The best order of 7 unequal ions in a linear harmonic trap

7 classical particles move on the x axis: 1 of kind A (charge q = 2, trap energy 0.5x²), 4 of kind B (charge q = 3, trap energy 0.5x²), 1 of kind C (charge q = 4, trap energy 0.5x²) and 1 of kind D (charge q = 6, trap energy 0.5x²). A pair at distance r adds qq′/r. Find the order in the ground state, and enclose its energy E₀.

Bounds, including the cost of other orders, are rounded outwards (lower ones down, upper ones up), and the closest rival's energy down and its slack up. Percentages come from the printed bounds.

Clusters first. Write each trap energy as kx²/2. The k total 7, so Lagrange's identity bounds the trap energy below by Σ_pairs kk′r²/14, and each pair can be minimized alone.
pair | number | energy | best r | minimum
AB | 4 | (1/14)r² + 6/r | 3.476 | 2.5892
AC | 1 | (1/14)r² + 8/r | 3.826 | 3.1365
AD | 1 | (1/14)r² + 12/r | 4.38 | 4.1100
BB | 6 | (1/14)r² + 9/r | 3.979 | 3.3928
BC | 4 | (1/14)r² + 12/r | 4.38 | 4.1100
BD | 4 | (1/14)r² + 18/r | 5.013 | 5.3857
CD | 1 | (1/14)r² + 24/r | 5.518 | 6.5243
So E₀ ≥ 82.46. The sum of a triple's three such pair energies has the minimum (certified as below) BAB 9.235 (×6), BAC 10.478 (×4), BAD 12.693 (×4), CAD 14.314 (×1), BBB 11.356 (×4), BBC 12.796 (×6), BBD 15.353 (×6), CBD 17.149 (×4). Each pair lies in 5 triples, and dividing the total by 5 gives E₀ ≥ 89.06. The 35 clusters of 4, divided by 10, give 94.81. The 21 clusters of 5, divided by 10, give 99.13.

In a fixed order each pair energy is convex in x′ − x, so it lies above its tangent at trial positions, a constant force qq′/r². The particles then decouple. With G the net force on one from the others, minimizing kx²/2 − Gx gives E ≥ E_trial − Σ (kx − G)²/(2k) for that whole order. Take CBBABBD at −4.91, −2.86, −1.34, −0.07, 1.19, 2.74, 5.26. For each later particle, a row gives the distance, the pair energy and the force on that particle.
C₁ | 2.05, 5.8537, 2.8554 | 3.57, 3.3613, 0.9416 | 4.84, 1.6529, 0.3415 | 6.1, 1.9672, 0.3225 | 7.65, 1.5686, 0.205 | 10.17, 2.3599, 0.232
B₂ | 1.52, 5.9211, 3.8954 | 2.79, 2.1505, 0.7708 | 4.05, 2.2222, 0.5487 | 5.6, 1.6071, 0.287 | 8.12, 2.2167, 0.273
B₃ | 1.27, 4.7244, 3.72 | 2.53, 3.5573, 1.4061 | 4.08, 2.2059, 0.5407 | 6.6, 2.7273, 0.4132
A₄ | 1.26, 4.7619, 3.7793 | 2.81, 2.1352, 0.7599 | 5.33, 2.2514, 0.4224
B₅ | 1.55, 5.8065, 3.7461 | 4.07, 4.4226, 1.0866
B₆ | 2.52, 7.1429, 2.8345
particle | G | kx | slack
C₁ | −4.898 | −4.91 | 7.2×10⁻⁵
B₂ | −2.9195 | −2.86 | 0.0018
B₃ | −1.243 | −1.34 | 0.0047
A₄ | −0.1293 | −0.07 | 0.0018
B₅ | 1.2239 | 1.19 | 0.00057
B₆ | 2.7042 | 2.74 | 0.00064
D₇ | 5.2617 | 5.26 | 1.4×10⁻⁶
The rows' pair energies sum to 16.7636 + 14.1176 + 13.2149 + 9.1485 + 10.2291 + 7.1429, and the trap adds 35.3398. The minimum for CBBABBD is therefore in [105.9468, 105.9565].

trial for CBBABBD | lower | upper | gap/E₀
equal spacing 1.7 from −5.1, matched to the equilibrium | 75 | 110 | 33%
equilibrium rounded to 0.1 | 105.06 | 106.01 | 0.90%
equilibrium rounded to 0.01 | 105.9468 | 105.9565 | 0.0092%
equilibrium rounded to 0.001 | 105.955886 | 105.955922 | 3.4×10⁻⁵%
Measured from the final upper bound, the cluster bounds leave 22%, 16%, 11% and 6.4%.

The closest rival, CBBBABD, taken at −4.95, −2.91, −1.38, 0.05, 1.3, 2.68, 5.21, has the unbalanced forces 0.002, 0.022, −0.031, 0.041, −0.017, −0.0002, −0.017, so it can't go below its energy less its slack, 106.203 − 0.002 = 106.201. Certifying all 105 orders (up to reflection) at their equilibria, in interval arithmetic, took 0.2 s. The table has the lowest 14 and the highest two.
rank | order | spacings | E, at least
1 | CBBABBD | 2.05, 1.53, 1.26, 1.26, 1.55, 2.52 | 105.955918
2 | CBBBABD | 2.04, 1.53, 1.43, 1.25, 1.38, 2.53 | 106.202
3 | CBABBBD | 2.05, 1.37, 1.24, 1.43, 1.55, 2.52 | 106.282
4 | CBBBBAD | 2.04, 1.52, 1.43, 1.43, 1.32, 2.36 | 107.08
5 | CABBBBD | 1.89, 1.29, 1.42, 1.44, 1.54, 2.51 | 107.24
6 | BCBABBD | 1.88, 1.71, 1.26, 1.26, 1.54, 2.52 | 107.75
7 | BCBBABD | 1.88, 1.71, 1.43, 1.24, 1.38, 2.52 | 108.02
8 | BCABBBD | 1.89, 1.54, 1.25, 1.43, 1.54, 2.52 | 108.05
9 | BBBABCD | 1.75, 1.51, 1.26, 1.26, 1.73, 2.67 | 108.05
10 | BBBBACD | 1.75, 1.51, 1.43, 1.25, 1.55, 2.68 | 108.22
11 | BBABBCD | 1.76, 1.35, 1.23, 1.43, 1.73, 2.67 | 108.44
12 | BBCABBD | 1.75, 1.65, 1.41, 1.27, 1.54, 2.52 | 108.63
13 | BBBACBD | 1.75, 1.51, 1.26, 1.41, 1.69, 2.52 | 108.77
14 | BCBBBAD | 1.87, 1.70, 1.44, 1.43, 1.31, 2.36 | 108.91
104 | ABCDBBB | 1.37, 1.59, 1.99, 1.81, 1.49, 1.72 | 120.89
105 | ABBDCBB | 1.37, 1.47, 1.80, 2.00, 1.62, 1.71 | 120.95
The first equilibrium's energy is at most 105.955919. So 105.955918 ≤ E₀ ≤ 105.955919, and the ground state is CBBABBD. Any inequivalent order costs at least 0.24 more, about 0.23% of E₀.